H beside a point charge of −2 at a separation of 25, lowest π state: a moment bootstrap for the energy, and which identities to add

An electron moves around two fixed point charges on the z axis: A, of charge 1, at z = −12.5, and B, of charge −2, at z = 12.5. Its distances are a from A and b from B. E is the lowest level with angular momentum 1 about the z axis. In atomic units, without the constant Coulomb energy between A and B,
  H = −∇²/2 + V, with V = 2/b − 1/a.
A large variational calculation gives E ≈ −0.046509 (computed), and the continuum for this symmetry starts at 0. The task is to prove a lower bound without a basis set.

Use the prolate spheroidal coordinates λ = (a + b)/25 and μ = (a − b)/25, and let p = λ² − μ², so that λ ≥ 1, −1 ≤ μ ≤ 1 and V = 2λ/(25p) + 6μ/(25p). The lowest state is unique and has no nodes beyond those that its symmetry forces, so it is χ times a function of λ and μ, where χ = x + iy. As ∇²χ = 0, ∇²(χf) = χΔf, where Δf = ∇²f + 2∇χ·∇f/χ. Then
  |∇λ|² = 4(λ² − 1)/(625p), |∇μ|² = 4(1 − μ²)/(625p), ∇λ·∇μ = 0, Δλ = 16λ/(625p), Δμ = −16μ/(625p).

Let ψ be the lowest state, ⟨X⟩ the mean of X with weight |ψ|², and g = ∇ ln(ψ/χ). For any function f, ⟨f(H − E)⟩ = 0, which after integrating by parts reads
  ⟨f|g|²/2 + f(V − E) − Δf/4⟩ = 0.
For any vector field Y, integrating by parts gives
  ⟨Y·g + div Y/2⟩ = 0,
where div includes the weight |χ|², so that div(h∇v) = ∇h·∇v + hΔv. Here Y and ∇f must stay bounded near the charges, have no jumps, and grow at most like a power, so that no boundary term is left. The bootstrap keeps a few of these identities, forgets that they come from a wave function, and allows any probability distribution of the configuration and of g that satisfies them. The bound is the lowest energy of any allowed distribution. An identity that this distribution already satisfies can't improve it alone. One that it violates may not either, if other distributions tie with it. To prove a bound, add the identities with multipliers, so that f and Y become sums. Completing the square in g gives
  ⟨f(V − E) − Δf/4 + div Y/2 − |Y|²/(2f)⟩ ≤ 0, provided that f ≥ 0.
So if the function in these brackets is nowhere negative with E₀ in place of E, then (E − E₀)⟨f⟩ ≥ 0, and E ≥ E₀. “Proved” means that this was verified rigorously for all configurations by Bernstein subdivision. Proved bounds are rounded down, and the gaps and their percentages come from the bounds and E as printed. Limits are for ε → 0⁺, and a vanishing probability can still add to a mean that is large there. The distributions are rounded, so they meet even the kept identities only to within about 3% of their terms.

Each round scans a list of 28 simple identities for single additions, taking each f with its matching Y. It also looks for groups, by adding all the identities up to some degree and, if they gain, dropping the least useful in turn. It sets aside additions that gain too little, are numerically doubtful, or would bring more than 6 new identities or 17 in all. Of the rest it keeps the one with the largest estimate of ln(old gap/new gap)/(n + 1), even if another has a better bound. Here n is the number of identities added, and the gap is to the computed E. Any other additions shown are picked afterwards, and only if their bounds are worse and don't nearly tie. The tests on the distributions also come afterwards, and play no part in the choice.

Start with (1) and (2):
  (1) f = 1: ⟨|g|²⟩/2 + 2⟨λ/p⟩/25 + 6⟨μ/p⟩/25 − E = 0.
  (2) Y = ∇λ: ⟨∇λ·g⟩ + 8⟨λ/p⟩/625 = 0.
With f = 1 and Y = 12.5∇λ, E ≥ −0.5 is proved, which leaves a gap of 0.45 to the computed E.
The allowed distribution with the lowest energy is about this one (computed), which no wave function has:
  probability 1 at λ = 1/ε + 1, μ = 0 (far away, in the midplane), with g = −12.5∇λ
  probability 12ε at λ = 1, μ = ε − 1 (at A), with g = −12.5∇λ

Round 1. Some of the candidate identities, tested on this distribution with E = −0.5:
  (3) f = λ: ⟨λ|g|²⟩/2 − 4⟨λ/p⟩/625 + 2⟨λ²/p⟩/25 + 6⟨λμ/p⟩/25 − E⟨λ⟩ = 0.
    Here the left side tends to +∞.
  (4) Y = ∇μ: ⟨∇μ·g⟩ − 8⟨μ/p⟩/625 = 0.
    Here the left side is 0 + 0.0768 ≈ 0.0768.
  (5) Y = λ∇λ: ⟨λ∇λ·g⟩ + 2⟨λ²/p⟩/125 − 2⟨1/p⟩/625 = 0.
    Here the left side tends to −∞.
  (6) Y = μ∇μ: ⟨μ∇μ·g⟩ + 2⟨1/p⟩/625 − 2⟨μ²/p⟩/125 = 0.
    Here the left side is 0 + 0.0192 − 0.0960 ≈ −0.0768.
  (7) f = λμ: ⟨λμ|g|²⟩/2 + 2⟨λ²μ/p⟩/25 + 6⟨λμ²/p⟩/25 − E⟨λμ⟩ = 0.
    Here the left side is 0 − 0.48 + 1.44 + 0 ≈ 0.96.
  (8) Y = λμ∇λ: ⟨λμ∇λ·g⟩ + 2⟨λ²μ/p⟩/125 − 2⟨μ/p⟩/625 = 0.
    Here the left side is 0 − 0.0960 + 0.0192 ≈ −0.0768.
Adding identities to those kept so far would give (computed):
  (3) and (4): E ≥ −0.049
  (3) and (5): E ≥ −0.387
  (6): E ≥ −0.099
  (7) and (8): no gain (meaning under about 1% of what is left to gain)
Keep (3) and (4). Leaving one of them out would give, for example (computed):
  (3) alone: E ≥ −0.387
  (4) alone: E ≥ −0.089
With f = 1 + 0.23λ and Y = 7.63∇λ + 8.4∇μ, E ≥ −0.0493 is proved, which leaves a gap of 0.0028.
The allowed distribution with the lowest energy is about this one (computed), which no wave function has:
  probability 0.62 at λ = 1.45, μ = −1 (on the axis, 5.6 from A), with g = −5.72∇λ − 6.3∇μ
  probability 0.38 at λ = 1, μ = −0.77 (between A and B, 2.9 from A), with g = −6.2∇λ − 6.83∇μ

Round 2. Some of the candidate identities, tested on this distribution with E = −0.0493:
  (9) f = μ: ⟨μ|g|²⟩/2 + 4⟨μ/p⟩/625 + 2⟨λμ/p⟩/25 + 6⟨μ²/p⟩/25 − E⟨μ⟩ = 0.
    Here the left side is −0.109 − 0.008 − 0.123 + 0.268 − 0.045 ≈ −0.017.
  (10) Y = λ∇μ: ⟨λ∇μ·g⟩ − 8⟨λμ/p⟩/625 = 0.
    Here the left side is −0.0166 + 0.0196 ≈ 0.0030.
  (6) as above.
    Here the left side is 0.0128 + 0.0048 − 0.0179 ≈ −0.0003.
  (5) as above.
    Here the left side is −0.0329 + 0.0339 − 0.0048 ≈ −0.0038.
Adding identities to those kept so far would give (computed):
  (9): E ≥ −0.04707
  (10): E ≥ −0.04802
  (6): E ≥ −0.04912
  (5): E ≥ −0.04827
Keep (9). With f = 1 + 0.196λ − 0.23μ and Y = 8.476∇λ + 9.35∇μ, E ≥ −0.04709 is proved, which leaves a gap of 0.00058.
The allowed distribution with the lowest energy is about this one (computed), which no wave function has:
  probability 0.597 at λ = 1.37, μ = −1 (on the axis, 4.6 from A), with g = −5.66∇λ − 6.24∇μ
  probability 0.38 at λ = 1, μ = −0.74 (between A and B, 3.3 from A), with g = −6.2∇λ − 6.84∇μ
  probability 0.023 at λ = 3.3, μ = 1 (on the axis, 29 from B), with g = −5.98∇λ − 6.6∇μ

Round 3. Some of the candidate identities, tested on this distribution with E = −0.04709:
  (11) Y = λ²∇μ: ⟨λ²∇μ·g⟩ − 8⟨λ²μ/p⟩/625 = 0.
    Here the left side is −0.0166 + 0.0240 ≈ 0.0074.
  (5) as above.
    Here the left side is −0.0325 + 0.0343 − 0.0049 ≈ −0.0031.
  (8) as above.
    Here the left side is 0.0267 − 0.0300 + 0.0042 ≈ 0.0009.
  (10) as above.
    Here the left side is −0.0166 + 0.0198 ≈ 0.0032.
  (12) Y = μ∇λ: ⟨μ∇λ·g⟩ + 8⟨λμ/p⟩/625 = 0.
    Here the left side is 0.0207 − 0.0198 ≈ 0.0009.
Adding identities to those kept so far would give (computed):
  (11): E ≥ −0.04678
  (5): E ≥ −0.04678
  (8): E ≥ −0.04700
  (10): E ≥ −0.04677
  (12): E ≥ −0.04689
Keep (10). With f = 1 + 0.217λ − 0.226μ and Y = 8.598∇λ + (9.143 + 0.3λ)∇μ, E ≥ −0.04678 is proved, which leaves a gap of 0.00027.
The allowed distribution with the lowest energy is about this one (computed), which no wave function has:
  probability 0.63 at λ = 1.299, μ = −0.77 (6.6 from A), with g = −5.91∇λ − 6.55∇μ
  probability 0.21 at λ = 1.226, μ = −1 (on the axis, 2.8 from A), with g = −5.76∇λ − 6.37∇μ
  probability 0.16 at λ = 1, μ = −0.83 (between A and B, 2.1 from A), with g = −6.12∇λ − 6.72∇μ

Round 4. Some of the candidate identities, tested on this distribution with E = −0.04678:
  (12) as above.
    Here the left side is 0.0193 − 0.0194 ≈ −0.0001.
  (5) as above.
    Here the left side is −0.0289 + 0.0338 − 0.0048 ≈ 0.0001.
  (6) as above.
    Here the left side is 0.0133 + 0.0048 − 0.0178 ≈ 0.0003.
  (13) f = λ²: ⟨λ²|g|²⟩/2 + 2⟨1/p⟩/625 − 2⟨λ²/p⟩/125 + 2⟨λ³/p⟩/25 + 6⟨λ²μ/p⟩/25 − E⟨λ²⟩ = 0.
    Here the left side is 0.186 + 0.005 − 0.034 + 0.204 − 0.433 + 0.072 ≈ 0.000.
  (14) Y = λ²∇λ: ⟨λ²∇λ·g⟩ + 12⟨λ³/p⟩/625 − 4⟨λ/p⟩/625 = 0.
    Here the left side is −0.0369 + 0.0489 − 0.0114 ≈ 0.0006.
Adding identities to those kept so far would give (computed):
  (5) and (12): E ≥ −0.046698
  (12): E ≥ −0.046724
  (5): E ≥ −0.046731
  (6): E ≥ −0.046745
  (13) and (14): no gain
Keep (5) and (12). With f = 1 + 0.627λ − 0.32μ and Y = (8.8962 + 2λ − μ)∇λ + (9.295 + 3.3λ)∇μ, E ≥ −0.046704 is proved, which leaves a gap of 0.00020.
The allowed distribution with the lowest energy is left out, because once rounded it would make an addition that gains look useless.

Round 5. Some of the candidate identities:
  (15) f = μ²: ⟨μ²|g|²⟩/2 − 2⟨1/p⟩/625 + 2⟨μ²/p⟩/125 + 2⟨λμ²/p⟩/25 + 6⟨μ³/p⟩/25 − E⟨μ²⟩ = 0.
  (16) Y = μ²∇λ: ⟨μ²∇λ·g⟩ + 8⟨λμ²/p⟩/625 = 0.
Adding identities to those kept so far would give (computed):
  (15) and (16): E ≥ −0.046607
  (13) and (14): no gain
  (11): E ≥ −0.046696
  (6): E ≥ −0.046681
  (7) and (8): E ≥ −0.046671
Keep (15) and (16). Leaving one of them out would give, for example (computed):
  (15) alone: E ≥ −0.046612
  (16) alone: E ≥ −0.046679
With f = 1 + 0.854λ − 0.575μ − 0.11μ² and Y = (9.702 + 3λ − 1.4μ + 0.2μ²)∇λ + (9.827 + 5.11λ)∇μ, E ≥ −0.046611 is proved, which leaves a gap of 0.00010.
The allowed distribution with the lowest energy is about this one (computed), which no wave function has:
  probability 0.613 at λ = 1.289, μ = −0.9 (4.9 from A), with g = −5.93∇λ − 6.49∇μ
  probability 0.28 at λ = 1.2, μ = −0.68 (6.5 from A), with g = −6.07∇λ − 6.75∇μ
  probability 0.07 at λ = 1, μ = −0.92 (between A and B, 1.0 from A), with g = −6.18∇λ − 6.52∇μ
  probability 0.037 at λ = 1, μ = −0.63 (between A and B, 4.6 from A), with g = −6.29∇λ − 6.88∇μ

Round 6. Some of the candidate identities, tested on this distribution with E = −0.046611:
  (6) as above.
    Here the left side is 0.0134 + 0.0049 − 0.0180 ≈ 0.0003.
  (13) as above.
    Here the left side is 0.189 + 0.005 − 0.034 + 0.204 − 0.436 + 0.071 ≈ −0.001.
  (11) as above.
    Here the left side is −0.0236 + 0.0232 ≈ −0.0004.
  (17) Y = λ³∇μ: ⟨λ³∇μ·g⟩ − 8⟨λ³μ/p⟩/625 = 0.
    Here the left side is −0.0282 + 0.0279 ≈ −0.0003.
  (18) f = λ³: ⟨λ³|g|²⟩/2 + 6⟨λ/p⟩/625 − 18⟨λ³/p⟩/625 + 2⟨λ⁴/p⟩/25 + 6⟨λ³μ/p⟩/25 − E⟨λ³⟩ = 0.
    Here the left side is 0.234 + 0.017 − 0.074 + 0.248 − 0.524 + 0.089 ≈ −0.010.
  (19) Y = μ²∇μ: ⟨μ²∇μ·g⟩ + 4⟨μ/p⟩/625 − 12⟨μ³/p⟩/625 = 0.
    Here the left side is −0.0108 − 0.0083 + 0.0189 ≈ −0.0002.
Adding identities to those kept so far would give (computed):
  (6): E ≥ −0.046597
  (19): E ≥ −0.046590
  (6), (11), (13), (17) and (18): E ≥ −0.046515
Keep (6), (11), (13), (17) and (18). Leaving one of them out would give, for example (computed):
  (6), (11), (13) and (17) alone: E ≥ −0.046596
  (6), (11), (13) and (18) alone: E ≥ −0.046520
With f = 1 + 0.26223λ − 0.15873μ − 0.132λ² − 0.086μ² + 0.017λ³ and Y = (7.915644 − 0.95λ − 0.886μ − 0.49μ²)∇λ + (8.17479 + 1.695λ + 1.2μ − 0.86λ² + 0.11λ³)∇μ, E ≥ −0.0465151 is proved, which leaves a gap of 0.0000061.
The allowed distribution with the lowest energy is about this one (computed), which no wave function has:
  probability 0.506 at λ = 1.186, μ = −0.91 (3.5 from A), with g = −5.86∇λ − 6.57∇μ
  probability 0.24 at λ = 1.186, μ = −0.68 (6.3 from A), with g = −5.86∇λ − 6.83∇μ
  probability 0.13 at λ = 1.569, μ = −0.92 (8.1 from A), with g = −5.57∇λ − 6.56∇μ
  probability 0.055 at λ = 1.569, μ = −0.67 (11 from A), with g = −5.57∇λ − 6.84∇μ
  probability 0.038 at λ = 1, μ = −0.67 (between A and B, 4.1 from A), with g = −6.04∇λ − 6.84∇μ
  probability 0.031 at λ = 1, μ = −0.92 (between A and B, 1.0 from A), with g = −6.04∇λ − 6.57∇μ

Round 7. Some of the candidate identities, tested on this distribution with E = −0.0465151:
  (7) as above.
    Here the left side is −0.124 − 0.146 + 0.318 − 0.048 ≈ 0.000.
  (8) as above.
    Here the left side is 0.0251 − 0.0292 + 0.0041 ≈ 0.0000.
  (14) as above.
    Here the left side is −0.0380 + 0.0494 − 0.0114 ≈ 0.0000.
  (19) as above.
    Here the left side is −0.0106 − 0.0083 + 0.0190 ≈ 0.0001.
Adding identities to those kept so far would give (computed):
  (7) and (8): no gain
  (14): no gain
  (19): E ≥ −0.0465121
  (8): no gain
Keep (19). With f = 1 + 0.29061λ − 0.4292μ − 0.146λ² − 0.2606μ² + 0.019λ³ and Y = (8.11466 − 1.034λ − 2.48μ − 1.52μ²)∇λ + (8.193258 + 1.913λ − 0.5μ − 0.96λ² − 1.08μ² + 0.12λ³)∇μ, E ≥ −0.0465123 is proved, which leaves a gap of 0.0000033.
The allowed distribution with the lowest energy is about this one (computed), which no wave function has:
  probability 0.311 at λ = 1.183, μ = −0.91 (3.4 from A), with g = −5.86∇λ − 6.59∇μ
  probability 0.22 at λ = 1.185, μ = −0.64 (6.8 from A), with g = −5.87∇λ − 6.86∇μ
  probability 0.19 at λ = 1.569, μ = −0.86 (8.9 from A), with g = −5.57∇λ − 6.63∇μ
  probability 0.15 at λ = 1.189, μ = −0.86 (4.1 from A), with g = −5.86∇λ − 6.64∇μ
  probability 0.07 at λ = 1, μ = −0.86 (between A and B, 1.8 from A), with g = −6.04∇λ − 6.64∇μ
  probability 0.056 at λ = 1.19, μ = −1 (on the axis, 2.4 from A), with g = −5.86∇λ − 6.52∇μ
  probability 0.003 at λ = 1.18, μ = −0.8 (4.8 from A), with g = −5.87∇λ − 6.69∇μ

Round 8. Some of the candidate identities, tested on this distribution with E = −0.0465123:
  (20) Y = λμ²∇μ: ⟨λμ²∇μ·g⟩ + 4⟨λμ/p⟩/625 − 12⟨λμ³/p⟩/625 = 0.
    Here the left side is −0.0125 − 0.0098 + 0.0224 ≈ 0.0001.
  (21) Y = λ³∇λ: ⟨λ³∇λ·g⟩ + 14⟨λ⁴/p⟩/625 − 6⟨λ²/p⟩/625 = 0.
    Here the left side is −0.0507 + 0.0708 − 0.0204 ≈ −0.0003.
  (8) as above.
    Here the left side is 0.0252 − 0.0292 + 0.0041 ≈ 0.0001.
Adding identities to those kept so far would give (computed):
  (20): E ≥ −0.0465119
  (21): no gain
  (8): E ≥ −0.0465107
Keep (8). With f = 1 + 0.282265λ − 0.41658μ − 0.146λ² − 0.2596μ² + 0.019λ³ and Y = (7.756295 − 0.817λ − 2.778μ + 0.29λμ − 1.494μ²)∇λ + (7.91263 + 2.1321λ − 0.43μ − 0.9λ² − 1.07μ² + 0.04λ³)∇μ, E ≥ −0.04651079 is proved, which leaves a gap of 0.0000018.

With 17 identities, the gap is 0.00039% of the first one, and 0.0038% of the binding energy.